Which excitation classes a density-matrix bound needs: hydrogen sulfide (H₂S), (8e, 6o)

The model geometry is C2v, with these bond lengths in Å: each S–H 1.35. Angle: H1–S–H2 92°. H is the Coulomb Hamiltonian of 8 electrons in the 6 natural orbitals of a ¹A₁ CASSCF/cc-pVDZ solution, with 5 inner orbitals (3 a₁, 1 b₁, 1 b₂) kept full. This finite model is defined by its integrals in double precision, and its lower bounds say nothing about the continuum.

Orbitals (C2v labels; main atomic weights):
1 (b₁): S 3pπ
2 (a₁): mainly s; S 3s 85%, H 1s 12%
3 (a₁): σ(S–H); S 3p 67%, H 1s 31%
4 (b₂): σ(S–H); S 3p 51%, H 1s 47%
5 (b₂): σ*(S–H); H 1s 50%, S 3p 48%
6 (a₁): σ*(S–H); H 1s 51%, S 3p 29%

The determinant Φ with occupations |222200⟩ lies at −398.6938 hartree. E is H's lowest singlet eigenvalue, in millihartree (mEh) from there, and −E will be called the correlation energy. If operators are sorted by whether each index is filled or empty in Φ, which classes tighten the lower bound?

Energy bounds are rounded outwards (lower ones down, upper ones up). The gaps and percentages that follow come from the printed numbers.

⟨H⟩ is linear in the one- and two-electron density matrices (the moments), so its minimum under conditions that every state obeys is a lower bound, here certified in interval arithmetic. The minimizing moments are called the optimum. With annihilators a, occupations n = a†a and their total N, ⟨B†B⟩ ≥ 0 for any linear combination B of monomials aa (D), a†a† (Q) or a†a (G). For aaa (T1) or a†aa (T2), the three-electron terms cancel in ⟨B†B + BB†⟩ ≥ 0. The moments are spin-invariant, and obey the sum rules ⟨X(N − 8)⟩ = ⟨XS_z⟩ = 0 for X = 1 or a†a.

Full CI (37 ¹A₁ functions) gives a state Ψ with the leading weights |222200⟩ 0.973, |221111⟩ 0.010, |222020⟩ 0.0059, |220220⟩ 0.0032, |220202⟩ 0.0026, |222002⟩ 0.0023 and occupations 1.999, 1.997, 1.977, 1.973, 0.032, 0.023. Ψ proves E ≤ −36.1195 and is numerically exact, so a lower bound's gap to that is its own slack. DQG gives E ≥ −37.405 in 0.04 s, a gap of 1.2855 mEh, or 3.6% of the correlation energy.

Write o for an annihilator on the filled orbitals 1, 2, 3 and 4, and v for one on the empty 5 and 6. The column Φ has ⟨B†B⟩, or ⟨B†B + BB†⟩, in Φ for a monomial B on distinct spin orbitals. Moments are uncertified. Barring one class of monomials from the B of DQG gives:
class | monomials | Φ | E ≥ without it | factor on the gap
oo (D) | C(8,2) = 28 | 1 | −38.22 | ×1.63
ov (D) | 8×4 = 32 | 0 | −37.557 | ×1.12
vv (D) | C(4,2) = 6 | 0 | −38.22 | ×1.63
o†o† (Q) | C(8,2) = 28 | 0 | −44.17 | ×6.26
o†v† (Q) | 8×4 = 32 | 0 | −39.10 | ×2.32
v†v† (Q) | C(4,2) = 6 | 1 | −42.81 | ×5.20
o†o (G) | 8×8 = 64 | 0 | −38.79 | ×2.08
o†v (G) | 8×4 = 32 | 0 | −45.87 | ×7.58
v†o (G) | 4×8 = 32 | 1 | −45.80 | ×7.53
v†v (G) | 4×4 = 16 | 0 | −38.80 | ×2.09

Without vv, the optimum violates D, for example on orbitals 3, 4 [σ(S–H)] and 6 [σ*(S–H)]. Take B₁ = a₃↓a₃↑, B₂ = a₄↓a₄↑ and B₃ = a₆↓a₆↑.
rounded mean of | Ψ | optimum
B₁†B₁ = n₃↑n₃↓ | 0.9828 | 0.9838
B₂†B₂ = n₄↑n₄↓ | 0.9815 | 0.9827
B₃†B₃ = n₆↑n₆↓ | 0.0062 | 0.0056
B₁†B₂ = a†₃↑a†₃↓a₄↓a₄↑ | 0.0068 | 0.0076
B₁†B₃ = a†₃↑a†₃↓a₆↓a₆↑ | −0.0515 | −0.0604
B₂†B₃ = a†₄↑a†₄↓a₆↓a₆↑ | −0.0478 | −0.0513
For B = B₁ + B₂ + 15B₃, the last column gives ⟨B†B⟩ = 0.9838 + 0.9827 + 225×0.0056 + 2×0.0076 − 30×0.0604 − 30×0.0513 = −0.1093, against 0.3939 in Ψ.

Without o†o†, the optimum violates Q, for example on orbitals 4 [σ(S–H)] and 5 [σ*(S–H)]. Take B₁ = a†₅↑a†₅↓ and B₂ = a†₄↑a†₄↓.
rounded mean of | Ψ | optimum
B₁†B₁ = (1−n₅↑)(1−n₅↓) = 1 − n₅↑ − n₅↓ + n₅↑n₅↓ | 0.979 | 0.974
B₂†B₂ = (1−n₄↑)(1−n₄↓) = 1 − n₄↑ − n₄↓ + n₄↑n₄↓ | 0.008 | 0.003
B₁†B₂ = a₅↓a₅↑a†₄↑a†₄↓ = a†₄↑a†₄↓a₅↓a₅↑ | −0.076 | −0.096
In the last column the cross term's size exceeds the Cauchy–Schwarz limit √(0.974×0.003) = 0.054. For B = B₁ + 7B₂, ⟨B†B⟩ = 0.974 + 49×0.003 − 14×0.096 = −0.223, against 0.307 in Ψ.

Without o†v, the optimum violates G, for example on orbitals 3, 4 [σ(S–H)] and 5, 6 [σ*(S–H)]. Take B₁ = a†₅↓a₄↓, B₂ = a†₄↑a₅↑ and B₃ = a†₃↑a₆↑.
rounded mean of | Ψ | optimum
B₁†B₁ = n₄↓(1−n₅↓) = n₄↓ − n₄↓n₅↓ | 0.979 | 0.981
B₂†B₂ = (1−n₄↑)n₅↑ = n₅↑ − n₄↑n₅↑ | 0.009 | 0.014
B₃†B₃ = (1−n₃↑)n₆↑ = n₆↑ − n₃↑n₆↑ | 0.006 | 0.013
B₁†B₂ = a†₄↓a₅↓a†₄↑a₅↑ = a†₄↑a†₄↓a₅↓a₅↑ | −0.076 | −0.118
B₁†B₃ = a†₄↓a₅↓a†₃↑a₆↑ = −a†₃↑a†₄↓a₆↑a₅↓ | 0.051 | 0.114
B₂†B₃ = a†₅↑a₄↑a†₃↑a₆↑ = −a†₃↑a†₅↑a₆↑a₄↑ | −0.007 | 0.000
For B = B₁ + 3B₂ − 3B₃, the last column gives ⟨B†B⟩ = 0.981 + 9×0.014 + 9×0.013 − 6×0.118 − 6×0.114 − 18×0.000 = −0.168, against 0.478 in Ψ.

Now add one three-index class to DQG. An eigenvalue is the least value of a condition's mean square over B with coefficients of norm 1, here at the DQG optimum (– if above −10⁻⁵).
class | monomials | Φ | eigenvalue | E ≥ | gap closed
ooo (T1) | C(8,3) = 56 | 1 | – | −37.405 | 0%
oov (T1) | C(8,2)×4 = 112 | 0 | −0.00085 | −37.281 | 9.6%
ovv (T1) | 8×C(4,2) = 48 | 0 | – | −37.405 | 0%
vvv (T1) | C(4,3) = 4 | 1 | – | −37.405 | 0%
o†oo (T2) | 8×C(8,2) = 224 | 0 | −0.00097 | −37.213 | 15%
o†ov (T2) | 8×8×4 = 256 | 0 | −0.00090 | −37.012 | 31%
o†vv (T2) | 8×C(4,2) = 48 | 1 | – | −37.405 | 0%
v†oo (T2) | 4×C(8,2) = 112 | 1 | – | −37.405 | 0%
v†ov (T2) | 4×8×4 = 128 | 0 | −0.00086 | −37.188 | 17%
v†vv (T2) | 4×C(4,2) = 24 | 0 | −0.00023 | −37.380 | 1.9%

Within o†ov, the DQG optimum violates T2, for example on orbitals 3, 4 [σ(S–H)] and 5 [σ*(S–H)]. Take B₁ = a†₄↓a₅↑a₃↑ and B₂ = a†₃↓a₅↑a₄↑ (braces are anticommutators).
rounded mean of | Ψ | DQG
{B₁†, B₁} = n₃↑(1−n₄↓)n₅↑ + (1−n₃↑)n₄↓(1−n₅↑) = n₄↓ − n₃↑n₄↓ + n₃↑n₅↑ − n₄↓n₅↑ | 0.0088 | 0.0099
{B₂†, B₂} = (1−n₃↓)n₄↑n₅↑ + n₃↓(1−n₄↑)(1−n₅↑) | 0.0059 | 0.0037
{B₁†, B₂} = −[n₅↑ + (1−n₅↑)]a†₃↑a†₃↓a₄↓a₄↑ = −a†₃↑a†₃↓a₄↓a₄↑ | −0.0068 | −0.0067
In the last column the cross term's size exceeds the Cauchy–Schwarz limit √(0.0099×0.0037) = 0.0061. For B = B₁ + 2B₂, ⟨B†B + BB†⟩ = 0.0099 + 4×0.0037 − 4×0.0067 = −0.0021, against 0.0052 in Ψ. Alone, this 2×2 block gives E ≥ −37.344, closing 4.7% of the gap.

Two classes in the same B also bring their cross terms. The best six of the 21 pairs within T1 or T2:
pair | their separate shares | E ≥ | gap closed
o†ov with v†oo | 31% and 0% | −36.559 | 66%
o†oo with v†ov | 15% and 17% | −36.702 | 55%
o†ov with v†ov | 31% and 17% | −36.774 | 49%
o†oo with o†ov | 15% and 31% | −36.894 | 40%
o†ov with v†vv | 31% and 1.9% | −36.963 | 34%
o†ov with o†vv | 31% and 0% | −37.011 | 31%

Across o†ov and v†oo, the DQG optimum violates T2, for example on orbitals 2 [mainly s], 3, 4 [σ(S–H)] and 5 [σ*(S–H)]. Take B₁ = a†₅↑a₄↑a₂↑, B₂ = a†₄↓a₅↓a₃↑ and B₃ = a†₃↓a₅↓a₄↑, with {B₁†, B₂} = 0.
rounded mean of | Ψ | DQG
{B₁†, B₁} = n₂↑n₄↑(1−n₅↑) + (1−n₂↑)(1−n₄↑)n₅↑ = n₅↑ + n₂↑n₄↑ − n₂↑n₅↑ − n₄↑n₅↑ | 0.97884 | 0.97921
{B₂†, B₂} = n₃↑(1−n₄↓)n₅↓ + (1−n₃↑)n₄↓(1−n₅↓) | 0.00882 | 0.01033
{B₃†, B₃} = (1−n₃↓)n₄↑n₅↓ + n₃↓(1−n₄↑)(1−n₅↓) | 0.00590 | 0.00415
{B₁†, B₃} = −[n₄↑ + (1−n₄↑)]a†₂↑a†₃↓a₅↓a₅↑ = −a†₂↑a†₃↓a₅↓a₅↑ | −0.01818 | −0.01995
{B₂†, B₃} = −[n₅↓ + (1−n₅↓)]a†₃↑a†₃↓a₄↓a₄↑ = −a†₃↑a†₃↓a₄↓a₄↑ | −0.00682 | −0.00668
For B = B₁ + 18B₂ + 29B₃, the last column gives ⟨B†B + BB†⟩ = 0.97921 + 324×0.01033 + 841×0.00415 − 58×0.01995 − 1044×0.00668 = −0.31474, against 0.62390 in Ψ. Alone, this 3×3 block gives E ≥ −37.366, closing 3.0% of the gap.

Across o†oo and v†ov, the DQG optimum violates T2, for example on orbitals 3, 4 [σ(S–H)] and 5, 6 [σ*(S–H)]. Take B₁ = n₃↑a₄↑, B₂ = n₄↓a₄↑, B₃ = a†₄↓a₃↓a₃↑ and B₄ = a†₅↑a₆↑a₃↑, with {B₂†, B₄} = 0.
rounded mean of | Ψ | DQG
{B₁†, B₁} = n₃↑n₄↑ + n₃↑(1−n₄↑) = n₃↑ | 0.98838 | 0.98814
{B₂†, B₂} = n₄↑n₄↓ + (1−n₄↑)n₄↓ | 0.98658 | 0.98614
{B₃†, B₃} = n₃↑n₃↓(1−n₄↓) + (1−n₃↑)(1−n₃↓)n₄↓ | 0.01411 | 0.01295
{B₄†, B₄} = n₃↑(1−n₅↑)n₆↑ + (1−n₃↑)n₅↑(1−n₆↑) | 0.01170 | 0.00868
{B₁†, B₂} = n₃↑n₄↑n₄↓ + n₃↑(1−n₄↑)n₄↓ = n₃↑n₄↓ | 0.98013 | 0.98011
{B₁†, B₃} = −a†₄↓a₃↓a₃↑a†₃↑a†₄↑a₃↑ = −a†₄↑a†₄↓a₃↓a₃↑ | −0.00682 | −0.00668
{B₁†, B₄} = −a†₅↑a₆↑a₃↑a†₃↑a†₄↑a₃↑ = −a†₄↑a†₅↑a₆↑a₃↑ | −0.00507 | −0.00387
{B₂†, B₃} = a†₄↑a†₄↓a₄↓a†₄↓a₃↓a₃↑ = a†₄↑a†₄↓a₃↓a₃↑ | 0.00682 | 0.00668
{B₃†, B₄} = [n₃↑ + (1−n₃↑)]a†₃↓a†₅↑a₆↑a₄↓ = a†₃↓a†₅↑a₆↑a₄↓ | 0.00641 | 0.00702
For B = 2B₁ − 2B₂ + 3B₃ − B₄, the last column gives ⟨B†B + BB†⟩ = 4×0.98814 + 4×0.98614 + 9×0.01295 + 0.00868 − 8×0.98011 − 12×0.00668 + 4×0.00387 − 12×0.00668 − 6×0.00702 = −0.00549, against 0.01563 in Ψ. Alone, this 4×4 block gives E ≥ −37.368, closing 2.9% of the gap.

From the best pair, classes are added according to the eigenvalue that they expose at the last optimum.
added | eigenvalue | spin-adapted operators | E ≥ | gap over −E | DQG gap closed | seconds
o†ov, v†oo | −0.0010 | 140 | −36.559 | 1.2% | 66% | 0.07
v†ov | −0.00040 | 188 | −36.2932 | 0.48% | 86% | 0.1
v†vv | −0.00015 | 198 | −36.1907 | 0.20% | 94% | 0.1
o†oo | −0.00006 | 286 | −36.1510 | 0.087% | 98% | 0.2
o†vv | −0.00002 | 306 | −36.1242 | 0.013% | 99.6% | 0.2
ooo, oov, ovv, vvv | not calculated | 396 | −36.1240 | 0.012% | 99.6% | 0.2

With 35% of the operators, o†ov and v†oo bring 66% of what all of T1 and T2 bring.